Thermal correlation of the spin-½ XXZ model on the hyperkagome lattice at T = 20

The infinite hyperkagome lattice has sites A to F in each cell (x,y,z). The bonds are A–B(1,0,0), A–C, A–D, A–F(0,0,−1), B–C, B–E, B–F(−1,0,−1), C–D, C–E, D–E(0,−1,0), D–F, E–F(0,1,0) and their translates, where a bare letter means cell 0. Each site has Pauli matrices X, Y, Z, and H is the sum of XᵢXⱼ + YᵢYⱼ + 3 ZᵢZⱼ over bonds. Bound ⟨Z₁Z₂⟩, where spin 1 is on A and spin 2 is on B(1,0,0), in any equilibrium state at temperature T = 20 that has all of H's symmetries.

Bounds are rounded outwards (lower ones down, upper ones up), unless marked "about". Gaps come from the printed numbers.

In equilibrium no local operator a can lower the free energy, which gives the energy–entropy balance ⟨a†[H,a]⟩/T ≥ ⟨a†a⟩ ln(⟨a†a⟩/⟨aa†⟩). The right side is convex, and so at least its tangent (1 + t)⟨a†a⟩ − c⟨aa†⟩ whenever c ≥ eᵗ.

Number the nearby sites 3 = C, 4 = D, 5 = F(0,0,−1), 6 = C(1,0,0), 7 = E(1,0,0). Then [H, X₁] = −2iZ₁Y₂ + 6iY₁Z₂ − 2iZ₁Y₃ + 6iY₁Z₃ − 2iZ₁Y₄ + 6iY₁Z₄ − 2iZ₁Y₅ + 6iY₁Z₅ and [H, Z₁] = −2iY₁X₂ + 2iX₁Y₂ − 2iY₁X₃ + 2iX₁Y₃ − 2iY₁X₄ + 2iX₁Y₄ − 2iY₁X₅ + 2iX₁Y₅, and so on. Symmetry, with complex conjugation, reduces the averages needed below to m₁ = ⟨Z₁Z₂⟩, m₂ = ⟨X₁X₂⟩, m₃ = ⟨Z₂Z₃⟩ and m₄ = ⟨Z₂Z₄⟩. Each inequality is scaled to whole numbers.

For a lower bound:
The positive operator (1 + Z₂Z₅)(1 + Z₁Z₅) gives 1 + 3m₁ ≥ 0.
So m₁ ≥ −1/3.

For an upper bound:
a = X₁X₂ + Y₁Y₂ has ⟨a†a⟩ = 2 − 2m₁, ⟨aa†⟩ = 2 − 2m₁ and ⟨a†[H,a]⟩ = −48m₁ − 24m₂ + 24m₃ + 24m₄, and with t = 0, c = 1 gives −2m₁ − m₂ + m₃ + m₄ ≥ 0.
a = X₂ + X₁ − iY₁Z₂ − iZ₁Y₂ has ⟨a†a⟩ = 4 + 4m₁, ⟨aa†⟩ = 4 − 4m₁ + 8m₂ and ⟨a†[H,a]⟩ = −16 − 112m₁ − 48m₂ − 24m₃ − 24m₄, and with t = 0, c = 1 gives −2 − 34m₁ + 14m₂ − 3m₃ − 3m₄ ≥ 0.
a = X₂ − X₁ + iY₁Z₂ − iZ₁Y₂ has ⟨a†a⟩ = 4 + 4m₁, ⟨aa†⟩ = 4 − 4m₁ − 8m₂ and ⟨a†[H,a]⟩ = −32 − 128m₁ − 48m₂ − 24m₃ − 24m₄, and with t = −1/8, c = 23/26 gives −203 − 1747m₁ − 1232m₂ − 156m₃ − 156m₄ ≥ 0.
Added with weights 506, 119, 1, these make −441 − 6805m₁ − 72m₂ − 7m₃ − 7m₄ ≥ 0. As no m exceeds 1 in size, m₁ ≤ −71/1361, about −0.052.

Imposing this for every a on k connected sites, at 12 equally spaced t up to ±0.6875, with stationarity and positive density matrices on k + 1 sites, is a semidefinite program. Gaps are relative to the size of a 14-site cluster's uncertified −0.13.
k | shapes of k sites | unknown averages | m₁ ≥ | m₁ ≤ | gap | time
1 | 1 | 2 | −1.000 | 0.145 | 881% | 0.1 s
2 | 1 | 6 | −0.334 | −0.064 | 208% | 0.2 s
3 | 3 | 52 | −0.170 | −0.084 | 66% | 2 s

At k = 3, the range is [−0.334, 1.000] without the balance inequalities, [−0.334, −0.084] with only the negative t, [−0.170, −0.077] with only the positive t, and [−0.178, −0.082] with four t up to ±0.5625. Leaving out stationarity changes neither end by as much as 0.001. At other temperatures, with the t spaced to suit, it is [−0.040, −0.032] at T = 80, [−0.082, −0.055] at T = 40, [−0.307, −0.103] at T = 10 and [−0.334, −0.105] at T = 5.